Whole electrons as constraints: sextet OsO⁺ as its bond stretches, (11e, 9o)

The bond length is set to r = 1.74, 3.5, 4.3 and 5.6 Å. At each point H is the Coulomb Hamiltonian of 11 electrons in the 9 active orbitals of a ⁶A₁ CASSCF/def2-SVP (core potential on Os) solution, with 6 inner orbitals (4 a₁, 1 b₁, 1 b₂) kept full. This finite model is defined by its integrals in double precision, and its lower bounds say nothing about the continuum.

The active orbitals are rotated to diagonalize their Löwdin population on one side of the bond, A (Os), assigned to A if that exceeds ½, and made natural within each side. At 5.6 Å, A has orbitals 1, 2, 3, 4, 5 and 6 of these (C2v labels):
1 (a₂): Os 5dδ
2 (a₁): Os 6sσ
3 (a₁): Os 5dσ
4 (a₁): Os 5dδ
5 (b₁): Os 5dπ
6 (b₂): Os 5dπ
7 (a₁): O 2pσ
8 (b₁): O 2pπ
9 (b₂): O 2pπ

E(r) is H's lowest sextet eigenvalue, in millihartree (mEh) from −164.397 hartree, and the stretching energy is E(5.6 Å) − E(1.74 Å). Do the density-matrix lower bounds share out fractions of an electron, and what does it buy to forbid that?

Energy bounds are rounded outwards (lower ones down, upper ones up). The gaps and percentages that follow come from the printed numbers.

⟨H⟩ is linear in the one- and two-electron density matrices (the moments), so its minimum under conditions that every state obeys is a lower bound, here certified in interval arithmetic. The minimizing moments are called the optimum. With annihilators a, occupations n = a†a and their total N, ⟨B†B⟩ ≥ 0 for any linear combination B of monomials aa (D), a†a† (Q) or a†a (G). For aaa (T1) or a†aa (T2), the three-electron terms cancel in ⟨B†B + BB†⟩ ≥ 0. T2′ is ⟨B†B + CC†⟩ ≥ 0, where C is of type a†aa and B adds single annihilators to it. The moments are averaged over the sextet (Ψ's below, too), and obey the sum rules ⟨S²⟩ = 35/4 and ⟨X(N − 11)⟩ = 0 for X = 1 or a†a.

A count K, meaning a sum of occupations with integer coefficients, has integer eigenvalues, so ⟨(K − j)(K − j − 1)⟩ ≥ 0 for every whole j. This cut is linear in the moments. It says that if ⟨K⟩ has the fractional part f, then K's variance is at least f(1 − f), where G only asks for 0.

Full CI gives a numerically exact trial state Ψ, and a stretching energy of 93.08 mEh. Each lower bound below is followed by its gap to the trial energy, as a share of that. N_A counts the active electrons on A, and is listed by its mean and variance (rounded and uncertified). A ! marks a variance that no state could have.
r | E ≤ | N_A in Ψ | E ≥ by DQG | its N_A | E ≥ by DQG+T1+T2′ | its N_A
1.74 Å | −0.39 | 6.594, 0.436 | −28.3 (30%) | 6.626, 0.354 | −5.36 (5.3%) | 6.603, 0.406
3.5 Å | 87.73 | 7.005, 0.005 | 66.0 (23%) | 7.006, 0.006 | 76.55 (12%) | 7.005, 0.005
4.3 Å | 90.51 | 7.001, 0.001 | 68.7 (23%) | 7.003, 0.001 ! | 79.01 (12%) | 7.001, 0.001
5.6 Å | 92.69 | 7.000, 0.000 | 66.7 (28%) | 7.094, 0.000 ! | 77.71 (16%) | 7.086, 0.000 !
So at 5.6 Å, DQG and DQG+T1+T2′ share the charge between the sides as no state or mixture of states could.

At 5.6 Å, Ψ has the leading weights |211111211⟩ 1.00 (digits are occupations), and the mean occupations 2.00, 1.00, 1.00, 1.00, 1.00, 1.00, 2.00, 1.00, 1.00. The DQG optimum has 1.24, 1.00, 1.21, 1.22, 1.21, 1.21, 1.84, 1.03, 1.03. A search over coefficients 0 and ±1 now adds, at first one at a time, cuts that are violated by over 0.001 (n with no arrow counts both spins). Each line describes the optimum under the cuts above it, only the first few are shown, and a sum marked ≈ was taken before rounding. From DQG, each line's cut is the best of up to six tried, except an opening one for N_A.

From DQG, where E ≥ 66.7:
K = N_A = n₁ + n₂ + n₃ + n₄ + n₅ + n₆ has the mean 7.094 and the variance 0.000, below 0.094×0.906 = 0.085 (in Ψ, 7.000 and 0.000). Imposing ⟨(K − 7)(K − 8)⟩ ≥ 0 gives E ≥ 70.8, with 16% of the gap closed.
K = n₁ + n₄ has the mean 2.418 and the variance 0.018, below 0.418×0.582 = 0.243 (in Ψ, 3.000 and 0.000). Imposing ⟨(K − 2)(K − 3)⟩ ≥ 0 gives E ≥ 73.77, with 27% of the gap closed so far.
K = n₃ + n₅ has the mean 2.389 and the variance 0.132, below 0.389×0.611 = 0.238 (in Ψ, 2.000 and 0.000). Imposing ⟨(K − 2)(K − 3)⟩ ≥ 0 gives E ≥ 74.00, with 28% of the gap closed so far.
K = n₃ + n₆ has the mean 2.383 and the variance 0.130, below 0.383×0.617 = 0.236 (in Ψ, 2.000 and 0.000). Imposing ⟨(K − 2)(K − 3)⟩ ≥ 0 gives E ≥ 74.26, with 29% of the gap closed so far.

From DQG+T1+T2′, where E ≥ 77.71:
K = N_A = n₁ + n₂ + n₃ + n₄ + n₅ + n₆ has the mean 7.086 and the variance 0.000, below 0.086×0.914 = 0.079 (in Ψ, 7.000 and 0.000). Imposing ⟨(K − 7)(K − 8)⟩ ≥ 0 gives E ≥ 81.07, with 22% of the gap closed.
K = n₁ + n₄ has the mean 2.440 and the variance 0.096, below 0.440×0.560 = 0.246 (in Ψ, 3.000 and 0.000). Imposing ⟨(K − 2)(K − 3)⟩ ≥ 0 gives E ≥ 81.56, with 26% of the gap closed so far.

At 3.5 Å, the orbitals are 1 [Os 5dδ, a₂], 2 [σ on Os, a₁], 3 [Os 5dπ, b₁], 4 [Os 5dπ, b₂], 5 [σ on Os, a₁], 6 [Os 5dδ, a₁], 7 [O 2pσ, a₁], 8 [O 2pπ, b₁] and 9 [O 2pπ, b₂], with the first 6 on A. Ψ has the leading weights |211111211⟩ 0.9948, |221111111⟩ 0.0051, and the mean occupations 2.00, 1.01, 1.00, 1.00, 1.00, 1.00, 1.99, 1.00, 1.00. The DQG optimum has 1.22, 1.05, 1.19, 1.19, 1.14, 1.20, 1.99, 1.00, 1.00.

From DQG, where E ≥ 66.0:
K = n₁ + n₆ has the mean 1.220 + 1.204 ≈ 2.424 and, from its terms' variances and covariances, the variance 0.171 + 0.162 + 2(−0.157) ≈ 0.019, below 0.424×0.576 = 0.244 (in Ψ, 3.000 and 0.000). Imposing ⟨(K − 2)(K − 3)⟩ ≥ 0 gives E ≥ 68.85, with 13% of the gap closed.
K = n₁ + n₃ + n₆ − n₂ has the mean 2.580 and the variance 0.105, below 0.580×0.420 = 0.244 (in Ψ, 2.995 and 0.005). Imposing ⟨(K − 2)(K − 3)⟩ ≥ 0 gives E ≥ 69.01, with 14% of the gap closed so far.
K = n₁ + n₄ + n₆ − n₂ has the mean 2.585 and the variance 0.081, below 0.585×0.415 = 0.243 (in Ψ, 2.995 and 0.005). Imposing ⟨(K − 2)(K − 3)⟩ ≥ 0 gives E ≥ 69.16, with 15% of the gap closed so far.
K = n₁ + n₃ + n₆ − n₈ − n₉ has the mean 1.632 and the variance 0.183, below 0.632×0.368 = 0.233 (in Ψ, 2.000 and 0.000). Imposing ⟨(K − 1)(K − 2)⟩ ≥ 0 gives E ≥ 69.27, with 15% of the gap closed so far.
K = n₂ + n₄ + n₇ has the mean 4.251 and the variance 0.137, below 0.251×0.749 = 0.188 (in Ψ, 4.000 and 0.000). Imposing ⟨(K − 4)(K − 5)⟩ ≥ 0 gives E ≥ 69.36, with 15% of the gap closed so far.

From DQG+T1+T2′, where E ≥ 76.55:
K = n₁ + n₆ has the mean 2.452 and the variance 0.096, below 0.452×0.548 = 0.248 (in Ψ, 3.000 and 0.000). Imposing ⟨(K − 2)(K − 3)⟩ ≥ 0 gives E ≥ 77.02, with 4.2% of the gap closed.
K = n₁ + n₃ + n₆ has the mean 3.634 and the variance 0.143, below 0.634×0.366 = 0.232 (in Ψ, 4.000 and 0.000). Imposing ⟨(K − 3)(K − 4)⟩ ≥ 0 gives E ≥ 77.19, with 5.7% of the gap closed so far.

The lower bounds after up to 73 such cuts each (at most 12 a round), with the share of each gap that the cut for N_A alone closes, and that all of them close (– if the search found none violated by over 0.001 at the start, or there was no gap):
r | DQG and cuts | N_A alone | all cuts | DQG+T1+T2′ and cuts | N_A alone | all cuts
1.74 Å | −25.3 (27%) | – | 11% | −4.72 (4.7%) | – | 13%
3.5 Å | 69.59 (19%) | – | 17% | 77.49 (11%) | – | 8.4%
4.3 Å | 72.31 (20%) | 0% (E ≥ 68.7) | 17% | 79.97 (11%) | – | 8.3%
5.6 Å | 74.42 (20%) | 16% (E ≥ 70.8) | 30% | 82.02 (11%) | 22% (E ≥ 81.07) | 29%

At 5.6 Å, DQG with cuts (8.9 s, the whole search included) is still looser than DQG+T1+T2′ without (4.0 s). In this orbital space the stretching energy is at least 66.7 − (−0.39) = 67.09 mEh by DQG, and at least 82.02 − (−0.39) = 82.41 by DQG+T1+T2′ and cuts.